Rydberg blockade on a ring of 24, at detuning Δ = 2

24 atoms are numbered around a ring, and atoms up to three places apart are blockaded. No such pair may be doubly excited. In units of half the Rabi frequency, H = −Σ σˣᵢ − Δk on the allowed configurations, where k counts excited atoms and Δ = 2. Bound the lowest energy E₀.

Bounds, including those on Hψ/ψ, ⟨k⟩ and the cliques' levels, are rounded outwards (lower ones down, upper ones up). Widths come from the printed bounds.

Keeping the blockade only inside the cliques {1,2,23,24}, {3,4,5,6}, {7,8,9,10}, {11,12,13,14}, {15,16,17,18}, {19,20,21,22} enlarges the space, which can only lower the energy. Each clique is then a superatom whose drive grows as √size, with lowest level −(2 + √(4 + 4×4))/2 > −3.237, so E₀ ≥ −6×3.237 = −19.422.

Off-diagonal elements are ≤ 0, so E₀ ≥ min Hψ/ψ for any ψ > 0 (Barta). The N(k) configurations with k excitations leave at most F(k) atoms free to be excited. Take ψ = 0.81ᵏ. Then Hψ/ψ (last column) is lowest for an excited set that leaves the most free:
k | N | such a set | its free atoms | F | −k/0.81 − 2k − 0.81F ≥
0 | 1 | {} | {1…24} | 24 | −19.44
1 | 24 | {1} | {5…21} | 17 | −17.01
2 | 204 | {1,5} | {9…21} | 13 | −17
3 | 728 | {1,5,9} | {13…21} | 9 | −17
4 | 990 | {1,5,9,13} | {17…21} | 5 | −16.99
5 | 336 | {1,5,9,13,17} | {21} | 1 | −16.99
6 | 4 | {1,5,9,13,17,21} | {} | 0 | −19.41
So this ψ gives E₀ ≥ −19.44. From above, ψ = 0.8ᵏ weights the rows by N×0.64ᵏ ≈ 1, 15.4, 83.6, 191, 166, 36.1, 0.275. The unrounded weights give ⟨k⟩ ≥ 3.2469, so E₀ ≤ −(2 + 2/0.8)⟨k⟩ ≤ −14.61.

Now let ψ be any function of k. Barta gives E₀ ≥ −17.09 if every ratio r(k) = ψ(k+1)/ψ(k) has F(k)r(k) ≤ 17.09 − 2k − k/r(k−1). Rounding each down:
  r(0) = 17.09/24 → 0.712
  r(1) = (17.09 − 2 − 1/0.712)/17 → 0.805
  r(2) = (17.09 − 4 − 2/0.805)/13 → 0.8158
  r(3) = (17.09 − 6 − 3/0.8158)/9 → 0.8236
  r(4) = (17.09 − 8 − 4/0.8236)/5 → 0.8466
  r(5) = (17.09 − 10 − 5/0.8466)/1 → 1.184
and finally 17.09 − 12 − 6/1.184 ≈ 0.022 ≥ 0. This is a tridiagonal eigenproblem with squared off-diagonals (k+1)F(k) = 24, 34, 39, 36, 25, 6. Rayleigh's upper bound replaces F(k) by its mean (k+1)N(k+1)/N(k), giving 24, 2²×204/24 ≈ 34.0, 3²×728/204 ≈ 32.1, 4²×990/728 ≈ 21.8, 5²×336/990 ≈ 8.48, 6²×4/336 ≈ 0.429.

Barta's and Rayleigh's bounds, each optimized separately, with parameters counted after symmetry and widths relative to the 3.0541 that driving provably gains below −12:
  ψ(k), from the two tridiagonal eigenvalues (6 parameters): [−17.0885, −14.7045], 78%
  × a factor per free atom (7 parameters): [−15.8633, −14.9512], 30%
  × pair factors at distance 2 in the blockade graph (9 parameters): [−15.4323, −14.9880], 15%
  eigenvector (all 2287 configurations): [−15.0542, −15.0541]

Eigenvectors also give E₀ ≥ −14.1692 at Δ = 1.75 and −16.062 at 2.25. By concavity in Δ, the ground state's ⟨k⟩ lies between 4(15.0541 − 14.1692) = 3.5396 and 4(16.062 − 15.0541) = 4.0316.